Is there a bond in the 5fφ state of CH⁶⁺?

An electron in ℝ³ has H = −½Δ − 6/r_A − 1/r_B in atomic units, with A and B fixed R apart. In ξ = (r_A+r_B)/R and η = (r_B−r_A)/R, the level that becomes 5f in the united atom, 5fφ, has axial angular momentum m = 3, one node in ξ and no node in η. With its energy E(R), does W = E + 6/R have a well, or dip under its limit at infinite R?

Bounds are rounded outwards (lower ones down, upper ones up), with distances after "good to" rounded up. The percentage and the limit on t come from the printed numbers, and are rounded down.

At large R, 5fφ becomes A's n = 5 parabolic state with n₁ = 1, n₂ = 0, at −18/25. There W ≈ −18/25 + 5/R + 5/(4R²) + 25/(4R³) (uncertified), which repels at long range through the charges 1 and 5 of the fragments.

With E = −2p²/R², 2r_Ar_B(H−E) is the sum of X = −∂(ξ²−1)∂ + 9/(ξ²−1) + p²(ξ²−1) − 7Rξ on ξ > 1 and Y = −∂(1−η²)∂ + 9/(1−η²) + p²(1−η²) − 5Rη on |η| < 1. X's second eigenvalue α and Y's lowest β grow with p and cancel at the level, so 5fφ lies above a trial energy exactly when α + β > 0 there. On Laguerre and Legendre series, X and Y are diagonal plus a sum of squares. Dropping the squares beyond a cut gives exact floors under α and β, and zeroing the coefficients beyond it gives ceilings. At R = 60, cuts at N Laguerre and L Legendre terms give:
N | L | W ≥ | W ≤ | above −18/25?
3 | 12 | −1.0946 | −0.5750 | undecided
3 | 14 | −0.9104 | −0.6089 | undecided
3 | 16 | −0.7492 | −0.6264 | undecided
3 | 18 | −0.6604 | −0.6335 | yes
3 | 20 | −0.6400 | −0.6357 | yes
3 | 23 | −0.6365 | −0.6362 | yes

By the virial theorem the product RE falls as R grows, with slope −⟨−½Δ⟩. So a floor under E at R keeps W ≥ −18/25 inwards as far as (RE + 6)/(−18/25). From R = 60:
E(60) ≥ −0.737, so RW ≥ 60×(−0.737) + 6 = −38.22, good to 53.1.
E(53.1) ≥ −0.739, so RW ≥ 53.1×(−0.739) + 6 = −33.2409, good to 46.2.
E(46.2) ≥ −0.742, so RW ≥ 46.2×(−0.742) + 6 = −28.2804, good to 39.3.
E(39.3) ≥ −0.745, so RW ≥ 39.3×(−0.745) + 6 = −23.2785, good to 32.4.
E(32.4) ≥ −0.75, so RW ≥ 32.4×(−0.75) + 6 = −18.3, good to 25.5.
E(25.5) ≥ −0.758, so RW ≥ 25.5×(−0.758) + 6 = −13.329, good to 18.6.
E(18.6) ≥ −0.77, so RW ≥ 18.6×(−0.77) + 6 = −8.322, good to 11.6.
E(11.6) ≥ −0.795, so RW ≥ 11.6×(−0.795) + 6 = −3.222, good to 4.5.
E(4.5) ≥ −0.87, so RW ≥ 4.5×(−0.87) + 6 = 2.085, which isn't negative.
These 9 steps (90 ms) prove W ≥ −18/25 for all R ≤ 60. They exclude neither a well above −18/25 nor one beyond 60. The 5/R alone would allow steps of 5/(18/25) ≈ 6.94; the first is 6.9, and the shortest but the last 6.9.

At R = 60, E ≤ −0.73629 lies at least 0.0162 under −18/25, which is at least 16.2% of the repulsion 6/60. Multiplying both charges by t and dividing R by t multiplies E by t² and the repulsion by t³, so 5fφ would dip under its limit for t < 0.162.